Cutting planes from counting electrons and coupling spins: 4 electrons in 7 orbitals of VS⁺ at 2.40 Å

VS⁺, with its nuclei 2.40 Å apart along z. We keep 4 electrons in 7 delocalized ROHF/def2-SVP orbitals of the triplet, named by their main parts, and freeze the other 34. Filled in the mean field: 1 = πy(V–S). Half filled: 2 = dx²−y²(V), 3 = dxz(V). Empty: 4 = πy*(V–S), 5 = σ*(V–S) + sd(V), 6 = dxy(V), 7 = σ*(V–S) − sd(V).

H = Σ h_pq E_pq + ½ Σ (pq|rs)(E_pq E_rs − δ_qr E_ps), where E_pq = a_p†a_q + b_p†b_q, and a and b annihilate up and down electrons. Our bounds are for this finite model, defined by these rounded integrals, with h_pq = h_qp, (pq|rs) = (qp|rs) = (rs|pq) and all others zero. All energies are in millihartree.
h11 = −1950, h22 = −2354, h33 = −2337, h44 = −1493, h55 = −1340, h66 = −2294, h77 = −2213, h14 = −492, h25 = 10, h57 = 226
(11|11) = 446, (11|22) = 501, (11|33) = 500, (11|44) = 367, (11|55) = 273, (11|66) = 487, (11|77) = 490, (22|22) = 739, (22|33) = 678, (22|44) = 351, (22|55) = 314, (22|66) = 681, (22|77) = 629, (33|33) = 729, (33|44) = 354, (33|55) = 311, (33|66) = 652, (33|77) = 650, (44|44) = 395, (44|55) = 230, (44|66) = 343, (44|77) = 356, (55|55) = 240, (55|66) = 312, (55|77) = 304, (66|66) = 685, (66|77) = 606, (77|77) = 650
(12|12) = 17, (13|13) = 17, (14|14) = 147, (15|15) = 6, (16|16) = 17, (17|17) = 12, (23|23) = 29, (24|24) = 9, (25|25) = 9, (26|26) = 15, (27|27) = 29, (34|34) = 9, (35|35) = 6, (36|36) = 27, (37|37) = 19, (45|45) = 4, (46|46) = 9, (47|47) = 8, (56|56) = 10, (57|57) = 19, (67|67) = 27
(11|14) = 104, (11|25) = −7, (11|27) = 9, (11|57) = −43, (22|14) = 203, (22|25) = −3, (22|27) = −1, (22|57) = −73, (33|14) = 198, (33|25) = 2, (33|27) = −13, (33|57) = −72, (44|14) = −14, (44|25) = −3, (44|27) = 4, (44|57) = −15, (55|14) = 51, (55|25) = −1, (55|57) = −18, (66|14) = 193, (66|25) = −3, (66|57) = −70, (77|14) = 183, (77|25) = −3, (77|57) = −68
(12|15) = −2, (12|17) = −4, (12|24) = 12, (12|36) = −10, (12|45) = −1, (12|47) = −3, (13|34) = 12, (13|56) = 5, (13|67) = −10, (14|25) = −3, (14|27) = 6, (14|57) = −35, (15|24) = −1, (15|36) = 2, (15|45) = 1, (15|47) = −1, (16|23) = 10, (16|35) = 1, (16|37) = 6, (16|46) = 12, (17|24) = −3, (17|36) = 6, (17|45) = −1, (17|47) = 7, (23|35) = 1, (23|37) = 8, (23|46) = 7, (24|36) = −7, (24|47) = −2, (25|27) = −7, (25|57) = 1, (34|56) = 3, (34|67) = −7, (35|37) = −1, (35|46) = 1, (36|45) = 1, (36|47) = 4, (37|46) = 4, (45|47) = 2, (56|67) = −8

How far can a lower bound on the energy E of the lowest triplet be raised by linear inequalities that can be derived by hand, with no new matrix conditions? The variational 2-RDM (two-electron reduced density matrix) lower bound, or bootstrap, is a semidefinite program. Its unknowns are the one- and two-body moments (expectation values), and it minimizes ⟨H⟩ under conditions that the true state meets. The moments that it finds, the minimizer, need not be those of any state. They can be taken real, and averaged over spin rotations and the changes of orbitals' signs that leave H unchanged. For an open shell, averaging over rotations makes the program smaller but the bound weaker. We start with the sum rules ⟨N⟩ = 4, ⟨E_pq N⟩ = 4⟨E_pq⟩ and ⟨S²⟩ = 2, and with ⟨O†O⟩ ≥ 0 for every O that removes two electrons (the P condition), adds two (Q) or moves one (G). At each step we try several further conditions, and keep the cheapest that gains at least nine tenths as much as the best.

For orbital 1, say, n1 = E11, m1 = 2 − n1, q1 = n1 − 1, S1 is its spin, and z1, s1 and d1 project on zero, single and double occupation. A configuration lists the number of electrons in each orbital. The upper bound comes from a trial state, here the lowest triplet eigenvector, at −5624.781. Its main configurations, with their weights rounded down, are 2110000 56.8%, 1111000 25.8%, 0112000 17.0%, 1200010 0.03%, 1011001 0.03%, 1100011 0.02%. Numbers are computed in floating point unless they are called proved. Proved bounds are rounded outwards. Unproved energies and gains can be off by 1 in their last digit, as we round them so that they add up. Working uses the printed numbers, an expectation value given without working uses the unrounded moments, and a 0 may be a small number rounded.

Step 1. P, Q and G give −5639.633, which leaves a gap of 14.852. We show a few of the moments, rounded, in units of 10⁻³. We mostly pick ones that differ a lot from the trial state's, or that a test below depends on.
moment | meaning | trial state | minimizer
d6 | dxy(V) doubly occupied | 0 | 1
n4 | electrons in πy*(V–S) | 601 | 471
n6 | electrons in dxy(V) | 1 | 565
n7 | electrons in orbital 7 | 1 | 307
q2n6 | excess electrons in dx²−y²(V) times electrons in dxy(V) | 0 | −363
S4·S6 | spin correlation of πy*(V–S) and dxy(V) | 0 | −113
E41 | an electron from πy(V–S) to πy*(V–S) | −107 | −264
Against the trial state, the minimizer changes the terms of H that move no electrons by +21.94. Among the others, it saves most on moving an electron from πy(V–S) to πy*(V–S) (−18.07), then an electron from orbital 5 to orbital 7 (−15.61), then two electrons from πy(V–S) and dxz(V) to dx²−y²(V) and dxy(V) (−7.19).

To find the numbered tests, we scan thousands of simple inequalities at the minimizer, and pick a few that it breaks, favouring short ones with a large estimated gain.

(1) The spin of πy*(V–S) can't pair fully with dx²−y²(V), dxz(V) and dxy(V) at once. They have spin j ≤ 3/2, and its product with a spin ½ is at least −(j + 1)/2. So S4·(S2 + S3 + S6) ≥ −(5/4) s4.
⟨(5/4) s4 + S2·S4 + S3·S4 + S4·S6⟩ = (5/4)(211) + (−120) + (−131) + (−113) ≈ −100, which is impossible. The trial state gives 76. Mixing in 100/176 ≈ 57% of the trial state would repair it, so alone it can close at most that much of the gap.

(2) X = q2 + n6, the electrons in dx²−y²(V) and dxy(V) less 1, takes integer values, so X² ≥ X.
⟨X⟩ = ⟨q2 + n6⟩ = −265 + 565 = 300
⟨X²⟩ = ⟨1 + n6 − s2 + 2 d6 + 2 q2n6⟩ = 1000 + 565 − 735 + 2(1) + 2(−363) = 106
⟨½X(X − 1)⟩ = ½(106) − ½(300) = −97, which is impossible. The trial state gives 1.5.

(3) While πy*(V–S) holds one electron, the other orbitals have spin ½ or 3/2, to make 1 in all. Then S4·S = ½(S² + S4² − (S − S4)²) is 1 or −½. So S4·S ≥ −½ s4.
⟨S4·S⟩ = ⟨¾ s4 + S1·S4 + S2·S4 + S3·S4 + S4·S5 + S4·S6 + S4·S7⟩ = ¾(211) + (−27) + (−120) + (−131) + (−3) + (−113) + (−34) ≈ −270
⟨½ s4 + S4·S⟩ = ½(211) + (−270) = −164.5, which is impossible. The trial state gives 90. So alone it can close at most 164.5/254.5 ≈ 65% of the gap.

A triangle inequality says that the probabilities of an occupation pattern on three spin orbitals and of its opposite have a nonnegative sum.
A condition's cost is its number of Lagrange multipliers: one for an equation or inequality, and r(r + 1)/2 for each spin block with r rows, which makes 3724 for P, Q and G. Its gain is the rise in the bound when we add it and solve again.
condition | cost | gain
(1) alone | 1 | 0.601
(2) alone | 1 | 3.321
(3) alone | 1 | 1.351
(3) for every choice of orbitals | 7 | 1.351
(2) for every choice of orbitals | 21 | 3.463
all triangle inequalities | 728 | 0.000
We keep (2) alone, and the gap falls to 11.531.

Step 2. The unit is now 10⁻⁴.
moment | meaning | trial state | minimizer
d4 | πy*(V–S) doubly occupied | 1707 | 1447
n4 | electrons in πy*(V–S) | 6007 | 4849
n6 | electrons in dxy(V) | 15 | 5038
q2 | excess electrons in dx²−y²(V) | −7 | −2936
E41 | an electron from πy(V–S) to πy*(V–S) | −1075 | −2429

(4) X = m1 − n4, or 2 less the electrons in πy(V–S) and πy*(V–S), takes integer values, so X² ≥ X.
⟨X⟩ = ⟨m1 − n4⟩ = 8251 − 4849 = 3402
⟨X²⟩ = ⟨m1 + n4 + 2 z1 + 2 d4 − 2 m1n4⟩ = 8251 + 4849 + 2(2535) + 2(1447) − 2(9025) = 3014
⟨½X(X − 1)⟩ = ½(3014) − ½(3402) = −194, which is impossible. The trial state gives 6.1.

(5) W = 3 S3·S4 + 2 S4·S6 vanishes unless πy*(V–S) has an unpaired electron. If only orbital 3 has one too, W ≥ −9/4, and if only 6 has, W ≥ −3/2. If both have, W is 5/4 in the quartet and −5/4 ± ½√7 in the doublets. So, rounding down, W ≥ −(21/8) s4.
⟨(21/8) s4 + 3 S3·S4 + 2 S4·S6⟩ = (21/8)(1956) + 3(−1386) + 2(−958) = −939.5, which is impossible. The trial state gives 3036. So alone it can close at most 939.5/3975.5 ≈ 24% of the gap.

(6) The spin of πy*(V–S) can't pair fully with πy(V–S), dx²−y²(V), dxz(V) and dxy(V) at once. They have spin j ≤ 2. So S4·(S1 + S2 + S3 + S6) ≥ −(3/2) s4.
⟨(3/2) s4 + S1·S4 + S2·S4 + S3·S4 + S4·S6⟩ = (3/2)(1956) + (−257) + (−1033) + (−1386) + (−958) = −700, which is impossible. The trial state gives 1553. So alone it can close at most 700/2253 ≈ 31% of the gap.

condition | cost | gain
(4) alone | 1 | 0.142
(5) alone | 1 | 0.060
(6) alone | 1 | 0.312
(3) alone | 1 | 0.863
(3) for every choice of orbitals | 7 | 0.863
(4) for every choice of orbitals | 21 | 0.142
(5) for every choice of orbitals | 210 | 0.108
We keep (3) alone, and the gap falls to 10.668.

Step 3.
moment | meaning | trial state | minimizer
n6 | electrons in dxy(V) | 15 | 4963
q2 | excess electrons in dx²−y²(V) | −7 | −3112
m1q3 | holes in πy(V–S) times excess electrons in dxz(V) | −9 | −3163
S6·S7 | spin correlation of dxy(V) and orbital 7 | −2 | 555
E75 | an electron from orbital 5 to orbital 7 | −5 | −1094

(7) An odd number of electrons in πy(V–S), dxz(V) and πy*(V–S) leaves a net spin. With Y = m1 + q3 − n4 and T = S1 + S3 + S4, Y + 2Tz is odd, so its square is at least 1, and averaging over rotations gives 3Y² + 4T² ≥ 3.
⟨Y²⟩ = ⟨1 + m1 + n4 + 2 z1 − s3 + 2 d4 + 2 m1q3 − 2 m1n4 − 2 q3n4⟩ = 10000 + 8048 + 4875 + 2(3138) − 7928 + 2(1373) + 2(−3163) − 2(9353) − 2(−1662) = 2309
⟨T²⟩ = ⟨¾ s1 + ¾ s3 + ¾ s4 + 2 S1·S3 + 2 S1·S4 + 2 S3·S4⟩ = ¾(1772) + ¾(7928) + ¾(2129) + 2(−811) + 2(−182) + 2(−1569) ≈ 3748
⟨3Y² + 4T² − 3⟩ = 3(2309) + 4(3748) − 30000 = −8081, which is impossible. The trial state gives 8287. So alone it can close at most 8081/16368 ≈ 49% of the gap.

(8) While orbital 7 holds one electron, the other orbitals have spin ½ or 3/2, to make 1 in all. Then S7·S = ½(S² + S7² − (S − S7)²) is 1 or −½. So S7·S ≤ s7.
⟨S7·S⟩ = ⟨¾ s7 + S1·S7 + S2·S7 + S3·S7 + S4·S7 + S5·S7 + S6·S7⟩ = ¾(2940) + 380 + 480 + 231 + 204 + (−2) + 555 = 4053
⟨s7 − S7·S⟩ = 2940 − 4053 = −1113, which is impossible. The trial state gives 3.9.

condition | cost | gain
(7) alone | 1 | 0.043
(8) alone | 1 | 0.262
(6) alone | 1 | 0.000
(8) for every choice of orbitals | 7 | 0.275
(4) for every choice of orbitals | 21 | 0.000
(7) for every choice of orbitals | 105 | 0.043
The last addition has cut the gain of (6) from 0.312 to 0.000. We keep (8) alone, and the gap falls to 10.406.

One more scan finds no promising inequality that differs much from the earlier tests, so we stop.

Erdahl's T1 condition is ⟨O†O + OO†⟩ ≥ 0 for any sum O of products of three annihilators. The three-body terms cancel. T2 is like T1, but for products of a creator followed by two annihilators. T2′ extends T2 by letting each of its two squares add its own single annihilators, on any of the same orbitals, to O.
These three additions cost 3, and close 30% of the gap. Leaving out each addition in turn would lose 2.968, 1.049 and 0.262. For comparison, P, Q and G would leave 13.968 with all of T1 at a cost of 6958, or 1.748 with all of T2′ at a cost of 74781. On top of all of T2′, our inequalities would still gain 0.169, so it doesn't imply them all.

For the member of the multiplet with Sz = S, which S₊ annihilates, instead of the average over rotations, P, Q and G alone would cost 10675 and leave an energy gap of 8.158.

For the conditions that we kept, the Lagrange multipliers write H as a constant plus terms with nonnegative expectation values (a sum-of-squares certificate, too long to print). Rounding them and the trial state, checking in exact arithmetic and rounding the result outwards proves −5635.187 ≤ E ≤ −5624.780.
Evaluating the certificate in the trial state shows where the remaining gap is, rounded so as to add up: 1.528 in P, 7.742 in G, 0.067 in (2), 1.068 in (3) and 0.001 in (8). The other condition has under 0.001.